Bounds on ground-state correlations in the spinless t–V model on a chain with hexagons and five sites per cell at n = 1/2

Spinless fermions move on an infinite one-dimensional lattice with sites A, B, C, D and E in each cell. Each cell's bonds, with the far end's cell offset in brackets, are of four types:
  α: A–D, C–E
  β: B–E, A–B(1)
  γ: C–D
  δ: B–B(1)
Coordination numbers are 2 for A, C, D and E, and 4 for B.

  H = Σ_bonds [−t T_ij + V q_i q_j],

with T_ij = c†_i c_j + h.c. and q_i = n_i − ½. Here t = 1 and V = 1.5. There are n = 1/2 fermions per site, or 5/2 per cell, and e is the ground-state energy per site. What can be proved about ⟨q(B0) q(E0)⟩ and ⟨T(A0,D0)⟩ and about other local means, in any ground state averaged over the translations and point symmetries of H? Sites are named by position, so B1 is site B of cell 1.

Bounds and proved ranges are rounded outwards (lower ends down, upper ends up), and a tiny safety margin can shift even round values. Percentages and ratios come from the printed numbers.

Averaging also over the particle–hole symmetry changes none of the means bounded here. The state's expectation values (moments) have the given density, and obey four more kinds of constraint. Minimizing and maximizing a mean over all symmetric moments that do so is a semidefinite program, whose dual certifies the range.

Positivity: ⟨O†O⟩ ≥ 0 for every O on one bond, and for all linear combinations of the following. Operators are taken from windows: those of radius 0 to 7, counted in bonds, around the sites C0 D0 hold 2, 4, 6, 10, 18, 28, 38 and 48 sites. The largest supplies c_i. That of radius 4 supplies n_i; c†_i c_j; c_i c_j; q_i c_j. Here a pair i, j is a bond. Adjoints are included. Positivity is also imposed for all O on the sites A0 B0 C0 D0 E0 B1. These involve 594 moments and give e ≥ −0.9016.

Energy: a ground state lies below every trial state. Uncorrelated sites, filled at random, have energy 0. A Hartree–Fock state in a doubled cell (densities that differ by up to 0.47 on equivalent sites) gives e ≤ −0.8604. Matrix-product states of bond dimension 16 and 40 give e ≤ −0.8797 and −0.8806. So the moments' energy is held below −0.8806.

Stationarity: ⟨[H, O]⟩ = 0 for every number-conserving O. A search among O of low degree gave 29 independent equations with no new moments, raising the bound to −0.8973.

Stability: the state is a ground state of H − μN for some chemical potential μ, so ⟨O†[H − μN, O]⟩ ≥ 0. This is imposed for linear combinations of one-site operators from the window of radius 4. Particle–hole symmetry allows μ = 0, so they may add or remove particles. For Hermitian O it is the sum rule ⟨[O, [H, O]]⟩ ≥ 0:
  O = q(B0) gives 2⟨T(B0,E0)⟩ + 2⟨T(B0,B1)⟩ ≥ 0.

The table has the proved ranges as constraints are added, and then as some are weakened again.
constraints | ⟨q(B0) q(E0)⟩ | ⟨T(A0,D0)⟩ | seconds
single bonds and energy | −0.250 to 0.250 | −0.924 to 1.000 | <0.1
positivity and energy | −0.176 to −0.059 | 0.509 to 0.868 | 1
+ stationarity | −0.138 to −0.068 | 0.620 to 0.792 | 1
+ stability | −0.138 to −0.068 | 0.620 to 0.792 | 1
all four, with the mean-field ceiling −0.8604 | −0.158 to −0.049 | 0.522 to 0.809 | 1
no energy ceiling | −0.228 to −0.014 | −0.001 to 0.838 | 1
no energy ceiling and no stability | −0.250 to 0.250 | −0.794 to 0.854 | 0.9
For ⟨q(B0) q(E0)⟩, stationarity narrows the range by 40%. With no ceiling it is 3.1 times as wide, and there stability cuts 57% of the range. For ⟨T(A0,D0)⟩, stationarity narrows the range by 52%. With no ceiling it is 4.9 times as wide, and there stability cuts 49% of the range.

With all constraints, the proved ranges are these, beside uncertified values.
mean | bonds apart | proved range | best trial state | mean field
⟨T(A0,D0)⟩ | 1 | 0.620 to 0.792 | 0.729 | 0.718
⟨T(B0,B1)⟩ | 1 | 0.263 to 0.465 | 0.379 | 0.362
⟨T(B0,E0)⟩ | 1 | 0.364 to 0.526 | 0.467 | 0.453
⟨T(C0,D0)⟩ | 1 | 0.438 to 0.613 | 0.526 | 0.526
⟨q(B0) q(E0)⟩ | 1 | −0.138 to −0.068 | −0.101 | −0.099
⟨q(A0) q(D0)⟩ | 1 | −0.192 to −0.146 | −0.169 | −0.165
⟨q(B0) q(B1)⟩ | 1 | −0.165 to −0.033 | −0.080 | −0.088
⟨q(C0) q(D0)⟩ | 1 | −0.145 to −0.092 | −0.115 | −0.100
⟨q(A0) q(E1)⟩ | 2 | −0.063 to 0.115 | 0.033 | 0.040
⟨q(B0) q(B2)⟩ | 2 | −0.086 to 0.147 | 0.025 | 0.054
⟨q(A0) q(B0)⟩ | 2 | −0.003 to 0.092 | 0.036 | 0.047
⟨q(B0) q(E1)⟩ | 2 | −0.055 to 0.115 | 0.029 | 0.046
⟨q(B0) q(C0)⟩ | 2 | 0.015 to 0.076 | 0.042 | 0.039
⟨q(A0) q(C0)⟩ | 2 | 0.034 to 0.072 | 0.049 | 0.032

The ranges prove, for instance, ⟨T(A0,D0)⟩ > ⟨T(B0,B1)⟩, ⟨T(A0,D0)⟩ > ⟨T(B0,E0)⟩, ⟨T(A0,D0)⟩ > ⟨T(C0,D0)⟩ and ⟨q(B0) q(E0)⟩ > ⟨q(A0) q(D0)⟩. They exclude the mean-field value of ⟨q(A0) q(C0)⟩. The energy itself is known to 1.9% of the 0.8806 gained over the uncorrelated sites: −0.8973 ≤ e ≤ −0.8806.